Ising model on the honeycomb lattice, with J₁, J₂, J₃, J₆ and h

The infinite honeycomb lattice consists of the integer points (x, y) with x − y not divisible by 3, with metric R² = x² + xy + y². Each site has a spin σ = ±1, and H = Σ J σᵢσⱼ − Σ h σᵢ, counting each pair once, with couplings labelled by symmetry class.

class | R² | example | pairs per site
1 | 1 | (1,0) to (0,1) | 3/2
2 | 3 | (2,0) to (0,1) | 3
3 | 4 | (−1,0) to (1,0) | 3/2
6 | 12 | (−2,0) to (0,2) | 3

Bound the ground-state energy per site, E₀, for (J₁, J₂, J₃, J₆, h) = (−20, 22, 19, 3, 165), (8, 2, −3, 1, 19), (3, 1, 1, 1, 1), (10, −6, −7, 9, 2) and (3, 1, −1, 1, 4).

With spatial averages M = ⟨σ⟩ and C = ⟨σᵢσⱼ⟩, the energy per site is E = (3/2)J₁C₁ + 3J₂C₂ + (3/2)J₃C₃ + 3J₆C₆ − hM. An inequality that holds in every state of a small cluster can be averaged over all the cluster's symmetry images. That makes it a linear constraint on these moments in any configuration, periodic or not. Below, a, b, c, … are the values on a cluster's sites, in order, and brackets give the classes of their pairs. Each step adds a constraint that the last optimum violates, and minimizes E again. The steps were picked from a wider search, with the final certificate known.

For (−20, 22, 19, 3, 165), E = −165M − 30C₁ + 66C₂ + (57/2)C₃ + 9C₆. Term by term, E ≥ −597/2 at the moments (M, C₁, C₂, C₃, C₆) = (1, 1, −1, −1, −1).
On the pair a (2,0), b (0,1) [in class 2], L₁ = ⟨(1−a)(1−b)⟩ = 1 − 2M + C₂ ≥ 0. It was −2 at the last optimum; now linear programming gives E ≥ −333/2 at (1, 1, 1, −1, −1).
On (−1,0), (1,0) [in class 3], L₂ = ⟨(1−a)(1−b)⟩ = 1 − 2M + C₃ ≥ 0. It was −2; now E ≥ −267/2 at (0, 1, −1, −1, −1).
On the triangle a (1,0), b (2,0), c (0,1) [ab, ac in class 1; bc in 2], ⟨(b+c−a)²⟩ = 3 − 4C₁ + 2C₂ ≥ 1, as the sum is odd, so L₃ = 1 − 2C₁ + C₂ ≥ 0. It was −2; now E ≥ −219/2 at (1, 1, 1, 1, −1).
On (−2,0), (0,2) [in class 6], L₄ = ⟨(1−a)(1−b)⟩ = 1 − 2M + C₆ ≥ 0. It was −2; now E ≥ −207/2 at (0, 0, −1, −1, −1).
On (2,−2), (−2,0), (0,2) [all pairs in class 6], (a+b+c)² ≥ 1 gives L₅ = 1 + 3C₆ ≥ 0. It was −2; now E ≥ −199/2 at (1/3, 1/3, −1/3, −1/3, −1/3).
On the centred triangle a (1,−1), b (1,0), c (2,0), d (0,1) [ab, bc, bd in 1; ac, ad, cd in 2], ⟨(a−b+c+d−1)²⟩ = 5 − 4M − 6C₁ + 6C₂ ≥ 1, so L₆ = 2 − 2M − 3C₁ + 3C₂ ≥ 0. It was −2/3; now E ≥ −557/6 at (1/3, 1/9, −1/3, −1/3, −1/3).
On the centred triangle a (3,−2), b (−1,0), c (1,0), d (1,2) [ac, bc, cd in 3; ab, ad, bd in 6], ⟨(a+b+c+d−1)²⟩ = 5 − 8M + 6C₃ + 6C₆ ≥ 1, so L₇ = 2 − 4M + 3C₃ + 3C₆ ≥ 0. It was −4/3; now E ≥ −185/2 at (1/2, 1/3, 0, 0, 0).
The certificate is E + 185/2 = 36L₁ + (111/4)L₂ + (33/4)L₄ + 10L₆ + (1/4)L₇, in which no term is negative. From above, a search of periodic cells suggests σ = −1 only where 7x − y ≡ 1, 2, 5, 22 mod 24 (16-site cell). Per cell 8 of 24, 24 of 48, 12 of 24 and 24 of 48 pairs are antiparallel, which matches the optimum, so E₀ = −185/2.
Relative to the ordering energy (a uniformly random configuration’s energy minus this one’s), 185/2, the gap went 223%, 80%, 44%, 18%, 12%, 7.6%, 0.36%, 0, and dropping one constraint reopens it to 77% (L₁), 40% (L₂), 12% (L₄), 5.4% (L₆) or 0.36% (L₇). For general couplings the multipliers are (3J₁ + 6J₂)/2 on L₁, (3J₃ + 3h − 6J₁ − 18J₂ − 18J₆)/8 on L₂, (6J₆ + 3h − 6J₁ − 18J₂ − 9J₃)/8 on L₄, −J₁/2 on L₆ and (2J₁ + 6J₂ + 3J₃ + 6J₆ − h)/8 on L₇. Varying h alone, the proof holds for 143 ≤ h ≤ 167. Above 167 the structure is beaten by σ = +1 everywhere, with moments (1, 1, 1, 1, 1).

For (8, 2, −3, 1, 19), E = −19M + 12C₁ + 6C₂ − (9/2)C₃ + 3C₆. With L₁ to L₇, E ≥ −53/2 at (1, −1, 1, 1, 1).
On (1,0), (0,1) [in class 1], L₈ = ⟨(1−a)(1−b)⟩ = 1 − 2M + C₁ ≥ 0. It was −2; now E ≥ −47/2 at (0, −1, −1, 1, −1/3).
On (−1,0), (1,0), (1,2) [ab, bc in 3; ac in 6], (a−b+c)² ≥ 1 gives L₉ = 1 − 2C₃ + C₆ ≥ 0. It was −4/3; now E ≥ −41/2 at (0, −1, −1, 1/3, −1/3).
On (2,0), (0,1), (1,2) [all pairs in class 2], (a+b+c)² ≥ 1 gives L₁₀ = 1 + 3C₂ ≥ 0. It was −2; now E ≥ −33/2 at (0, −1, −1/3, 1/3, −1/3).
On the sites of L₃, (a+b+c)² ≥ 1 gives L₁₁ = 1 + 2C₁ + C₂ ≥ 0. It was −4/3; now E ≥ −89/6 at (1/3, −1/3, −1/3, 1/3, −1/3).
On the sites of L₆, ⟨(a+b+c+d−1)²⟩ = 5 − 8M + 6C₁ + 6C₂ ≥ 1, so L₁₂ = 2 − 4M + 3C₁ + 3C₂ ≥ 0. It was −4/3; now E ≥ −123/10 at (1/5, −3/5, 1/5, 1/3, −1/3).
On (−1,0), (1,0), (0,1) [bc in 1; ac in 2; ab in 3], (b+c−a)² ≥ 1 gives L₁₃ = 1 + C₁ − C₂ − C₃ ≥ 0. It was −2/15; now E ≥ −49/4 at (1/4, −1/2, 1/6, 1/3, −1/3).
On the sites of L₇, ⟨(a+b−c+d−1)²⟩ = 5 − 4M − 6C₃ + 6C₆ ≥ 1, so L₁₄ = 2 − 2M − 3C₃ + 3C₆ ≥ 0. It was −1/2; now E ≥ −71/6 at (1/3, −1/3, 1/9, 5/9, 1/9).
The certificate is E + 71/6 = 4L₈ + (1/2)L₉ + (7/3)L₁₂ + L₁₃ + (5/6)L₁₄. Take σ = −1 only at (0,−1), (5,0), (0,1), (2,1), (1,3), (1,5), with periods (3,3), (−3,6) (18-site 3×3 cell). Per cell 18 of 27, 24 of 54, 6 of 27 and 24 of 54 pairs are antiparallel, which matches the optimum, so E₀ = −71/6.
Relative to the ordering energy, 71/6, the gap went 124%, 99%, 73%, 39%, 25%, 3.9%, 3.5%, 0, and dropping one constraint reopens it to 14% (L₈), 1.4% (L₉), 23% (L₁₂), 2.3% (L₁₃) or 3.5% (L₁₄). The simpler choice of σ = −1 only where 4x − y ≡ 1, 11 mod 12 (8-site cell) has moments (1/2, 0, 0, 2/3, 1/3), so the certificate's nonzero term is L₁₃ = 1/3, and it lies 1/3 above the lower bound.

For (3, 1, 1, 1, 1), E = −M + (9/2)C₁ + 3C₂ + (3/2)C₃ + 3C₆. With L₁ to L₁₄, E ≥ −9/2 at (−1/2, −1/3, −1/3, −1, −1/3).
On the sites of L₉, (a+b+c)² ≥ 1 gives L₁₅ = 1 + 2C₃ + C₆ ≥ 0. It was −4/3; now E ≥ −4 at (0, −1/3, −1/3, −1/3, −1/3).
On a (1,0), b (2,0), c (0,1), d (2,1), e (0,2) [ab, ac, bd, ce in 1; ad, ae, bc, de in 2; be, cd in 3], ⟨(a+b+c+d+e)²⟩ = 5 + 8C₁ + 8C₂ + 4C₃ ≥ 1, so L₁₆ = 1 + 2C₁ + 2C₂ + C₃ ≥ 0. It was −2/3; now E ≥ −7/2 at (1/6, −5/9, 1/9, −1/9, −1/3).
The certificate is E + 7/2 = (3/4)L₅ + (1/4)L₇ + (3/2)L₁₁ + (3/4)L₁₆. Take σ = −1 only where 7x − y ≡ 1, 2, 5, 7, 11, 16, 20, 22 mod 24 (16-site cell). Per cell 20 of 24, 16 of 48, 16 of 24 and 32 of 48 pairs are antiparallel, and the moments are (0, −2/3, 1/3, −1/3, −1/3), so E₀ = −7/2.
Relative to the ordering energy, 7/2, the gap went 29%, 14%, 0, and dropping one constraint reopens it to 36% (L₅), 4.8% (L₇), 8.6% (L₁₁) or 14% (L₁₆). The simpler choice of σ = −1 only where 7x − y ≡ 1, 2, 7, 11, 13, 17, 19 mod 21 (14-site cell) has moments (0, −13/21, 5/21, −5/21, −1/3), so the certificate's nonzero term is L₇ = 2/7, and it lies (1/4)·(2/7) = 1/14 above the lower bound.

For (10, −6, −7, 9, 2), E = −2M + 15C₁ − 18C₂ − (21/2)C₃ + 27C₆. With L₁ to L₁₆, E ≥ −57/2 at (0, −1/3, 1, −1/3, −1/3).
On (0,−1), (1,0), (2,1) [ab, bc in 2; ac in 6], (a−b+c)² ≥ 1 gives L₁₇ = 1 − 2C₂ + C₆ ≥ 0. It was −4/3; now E ≥ −76/3 at (1/6, −2/3, 1/3, 0, −1/3).
On a (1,−1), b (1,0), c (2,0), d (2,1), e (3,1), f (0,2) [ab, bc, cd, de in 1; ac, bd, bf, ce, df in 2; cf in 3; ad, af, be, ef in a further class 4, with R² = 7; ae in 6], ⟨(a+b+c+d+e−f−1)²⟩ = 7 − 8M + 8C₁ + 2C₂ − 2C₃ + 2C₆ ≥ 1, so L₁₈ = 3 − 4M + 4C₁ + C₂ − C₃ + C₆ ≥ 0. It was −1/3; now E ≥ −151/6 at (1/12, −2/3, 1/3, 0, −1/3).
On a (3,−1), b (1,0), c (2,0), d (−1,1), e (0,1), f (2,1), g (0,2), k (1,2), l (1,3), add these lines, whose means follow the arrows:
  −(b + f + g) − 2(c + e + k) − 3(a + d + l) → −18M
  3(ac + de + kl) + bc + be + cf + eg + fk + gk → 15C₁
  −2(ce + ck + ek) → −6C₂
  −(bk + cg + ef) → −3C₃
  3(ad + al + dl) → 9C₆
Over 2⁹ states the least sum is −15, so L₁₉ = 5 − 6M + 5C₁ − 2C₂ − C₃ + 3C₆ ≥ 0. It was −1/2; now E ≥ −25 at (0, −2/3, 1/3, 0, −1/3).
The certificate is E + 25 = (173/24)L₅ + (19/12)L₁₁ + (61/6)L₁₃ + (35/8)L₁₇ + (1/3)L₁₉. Take σ = −1 only where x − y ≡ 1, 4, 8, 11 mod 12 (8-site cell). Per cell 10 of 12, 8 of 24, 6 of 12 and 16 of 24 pairs are antiparallel, which matches the optimum, so E₀ = −25.
Relative to the ordering energy, 25, the gap went 14%, 1.3%, 0.67%, 0, and dropping one constraint reopens it to 34% (L₅), 1.4% (L₁₁), 14% (L₁₃), 14% (L₁₇) or 0.67% (L₁₉). As M = (1/12)L₅ + (1/3)L₁₁ + (1/6)L₁₃ + (1/4)L₁₇ − (1/6)L₁₉, any configuration within ε of E₀ has −(1/2)ε ≤ M ≤ (4/19)ε.

For (3, 1, −1, 1, 4), E = −4M + (9/2)C₁ + 3C₂ − (3/2)C₃ + 3C₆. With L₁ to L₁₉, E ≥ −37/9 at (1/9, −13/27, −1/27, 7/27, −1/3).
On a (0,−2), b (2,−2), c (0,−1), d (1,−1), e (−2,0), f (−1,0), g (1,0), k (2,0), l (−1,1), m (0,1), o (−2,2), p (0,2), add:
  −(a + b + e + k + o + p) − 2(c + d + f + g + l + m) → −18M
  2(cd + cf + dg + fl + gm + lm) + ac + bd + ef + gk + lo + mp → 18C₁
  ad + af + bc + bg + ce + dk + el + fo + gp + km + lp + mo → 12C₂
  −(cm + dl + fg) → −3C₃
  ak + ao + be + bp + ep + ko → 6C₆
Over 2¹² states the least sum is −13, so L₂₀ = 13 − 18M + 18C₁ + 12C₂ − 3C₃ + 6C₆ ≥ 0. It was −8/9; now E ≥ −4 at (0, −1/3, −1/3, 1/3, −1/3).
The certificate is E + 4 = (3/8)L₅ + (3/4)L₁₁ + (1/4)L₁₂ + (3/8)L₁₄ + (1/8)L₂₀. Take σ = −1 only where 4x − y ≡ 1, 2, 4, 11 mod 12 (8-site cell). Per cell 8 of 12, 16 of 24, 4 of 12 and 16 of 24 pairs are antiparallel, which matches the optimum, so E₀ = −4.
Relative to the ordering energy, 4, the gap went 2.8%, 0, and dropping one constraint reopens it to 6.3% (L₅), 1.4% (L₁₁) or 2.8% (L₂₀). Dropping just L₁₂ or L₁₄ costs nothing. For general couplings the multipliers are (8J₂ + 3J₃ + 8J₆ − 2J₁ − h)/8 on L₅, (12J₂ − 3J₃ − 3h)/4 on L₁₁, (16J₂ − 4J₁ − J₃ − h)/4 on L₁₂, (8J₂ − 2J₁ − 5J₃ − h)/8 on L₁₄ and (2J₁ − 8J₂ + J₃ + h)/8 on L₂₀. Varying J₂ alone, the proof holds for 15/16 ≤ J₂ ≤ 9/8.

The searches whose results were kept took 1 s.